Energy bounds for the spin-½ Heisenberg–XX chain with correlated random bonds

An infinite chain has spins Sₙ of length ½ (ħ = 1). A bond of type A adds Sₙ·Sₙ₊₁ to H, and one of type B adds 0.5 (SˣₙSˣₙ₊₁ + SʸₙSʸₙ₊₁). The letters form a Markov chain: A follows A with probability 1/3, and follows B with probability 1. Bound the ground-state energy per site, e.

Bounds are rounded outwards (lower ones down, upper ones up). Gaps and percentages come from the printed numbers.

A and B have frequencies 3/5 and 2/5. Share each term equally among the windows of three spins that hold it. H is the sum of the windows' operators, so e is at least the mean of their lowest levels.

bonds | frequency | operator | lowest level
AA | 1/5 | 0.5 S₁·S₂ + 0.5 S₂·S₃ | −0.5
AB | 2/5 | 0.5 S₁·S₂ + 0.25 (Sˣ₂Sˣ₃ + Sʸ₂Sʸ₃) | −0.3906
BA | 2/5 | 0.25 (Sˣ₁Sˣ₂ + Sʸ₁Sʸ₂) + 0.5 S₂·S₃ | −0.3906

So e ≥ −0.4125.

On four spins equal shares give −0.4211. Shares may depend on the word, if they still add up along the chain. These optimized and rounded ones do better:

bonds | frequency | operator | lowest level
AAA | 1/15 | 0.35 S₁·S₂ + 0.3 S₂·S₃ + 0.35 S₃·S₄ | −(5 + √37)/20 ≈ −0.5541
AAB | 2/15 | 0.35 S₁·S₂ + 0.65 S₂·S₃ + 0.25 (Sˣ₃Sˣ₄ + Sʸ₃Sʸ₄) | −0.5903
ABA | 2/5 | 0 | 0
BAA | 2/15 | 0.25 (Sˣ₁Sˣ₂ + Sʸ₁Sʸ₂) + 0.65 S₂·S₃ + 0.35 S₃·S₄ | −0.5903
BAB | 4/15 | 0.25 (Sˣ₁Sˣ₂ + Sʸ₁Sʸ₂) + S₂·S₃ + 0.25 (Sˣ₃Sˣ₄ + Sʸ₃Sʸ₄) | −0.7812

So e ≥ −0.4027.

On five spins equal shares give −0.4002. These optimized and rounded ones do better:

bonds | frequency | operator | lowest level
AAAA | 1/45 | 0.2 S₁·S₂ + 0.3 S₂·S₃ + 0.3 S₃·S₄ + 0.2 S₄·S₅ | −0.4692
AAAB | 2/45 | 0.2 S₁·S₂ + 0.45 S₂·S₃ + 0.7 S₃·S₄ + 0.2 (Sˣ₄Sˣ₅ + Sʸ₄Sʸ₅) | −0.7385
AABA | 2/15 | 0.05 S₁·S₂ + 0.05 S₂·S₃ + 0.05 (Sˣ₃Sˣ₄ + Sʸ₃Sʸ₄) + 0.05 S₄·S₅ | −0.0919
ABAA | 2/15 | 0.05 S₁·S₂ + 0.05 (Sˣ₂Sˣ₃ + Sʸ₂Sʸ₃) + 0.05 S₃·S₄ + 0.05 S₄·S₅ | −0.0919
ABAB | 4/15 | 0.05 S₁·S₂ + 0.15 (Sˣ₂Sˣ₃ + Sʸ₂Sʸ₃) + 0.45 S₃·S₄ + 0.1 (Sˣ₄Sˣ₅ + Sʸ₄Sʸ₅) | −0.3840
BAAA | 2/45 | 0.2 (Sˣ₁Sˣ₂ + Sʸ₁Sʸ₂) + 0.7 S₂·S₃ + 0.45 S₃·S₄ + 0.2 S₄·S₅ | −0.7385
BAAB | 4/45 | 0.2 (Sˣ₁Sˣ₂ + Sʸ₁Sʸ₂) + 0.85 S₂·S₃ + 0.85 S₃·S₄ + 0.2 (Sˣ₄Sˣ₅ + Sʸ₄Sʸ₅) | −0.9502
BABA | 4/15 | 0.1 (Sˣ₁Sˣ₂ + Sʸ₁Sʸ₂) + 0.45 S₂·S₃ + 0.15 (Sˣ₃Sˣ₄ + Sʸ₃Sʸ₄) + 0.05 S₄·S₅ | −0.3840

So e ≥ −0.3899.

From above, cut the chain into blocks in symmetrized ground states, so that cut bonds average to zero. For example, open blocks have ground energies −0.750 for A, −0.250 for B, −1.616 for AAA, −1.185 for AAB, −1.516 for ABA and −0.873 for BAB. Cuts chosen from left to right, each after seeing the bonds of the longest allowed block and the next bond, give e ≤ −0.337 for blocks of up to 2 spins, −0.368 for 4, −0.374 for 6, −0.3758 for 8 and −0.3766 for 10.

In the optimized lower bounds below, each window may pass to the next any operator on their common spins, which can beat the shares printed above. A gap is the distance to −0.3766, as a fraction of |e| ≈ 0.3766.

spins | words | equal shares | gap | optimized | gap | time
3 | 3 | −0.4125 | 9.5% | −0.4125 | 9.5% | 0.09 s
4 | 5 | −0.4211 | 12% | −0.4025 | 6.9% | 0.3 s
5 | 8 | −0.4002 | 6.3% | −0.389 | 3.3% | 0.8 s
6 | 13 | −0.402 | 6.7% | −0.3855 | 2.4% | 3 s

Hence −0.3855 ≤ e ≤ −0.3766. The lower bound comes from the optimized windows of six spins in this table, by a separate certificate that is not printed. As an uncertified estimate, a matrix-product state on a typical sample of 1500 bonds has −0.379 per site, which suggests that roughly 27% of this gap is the upper bound's.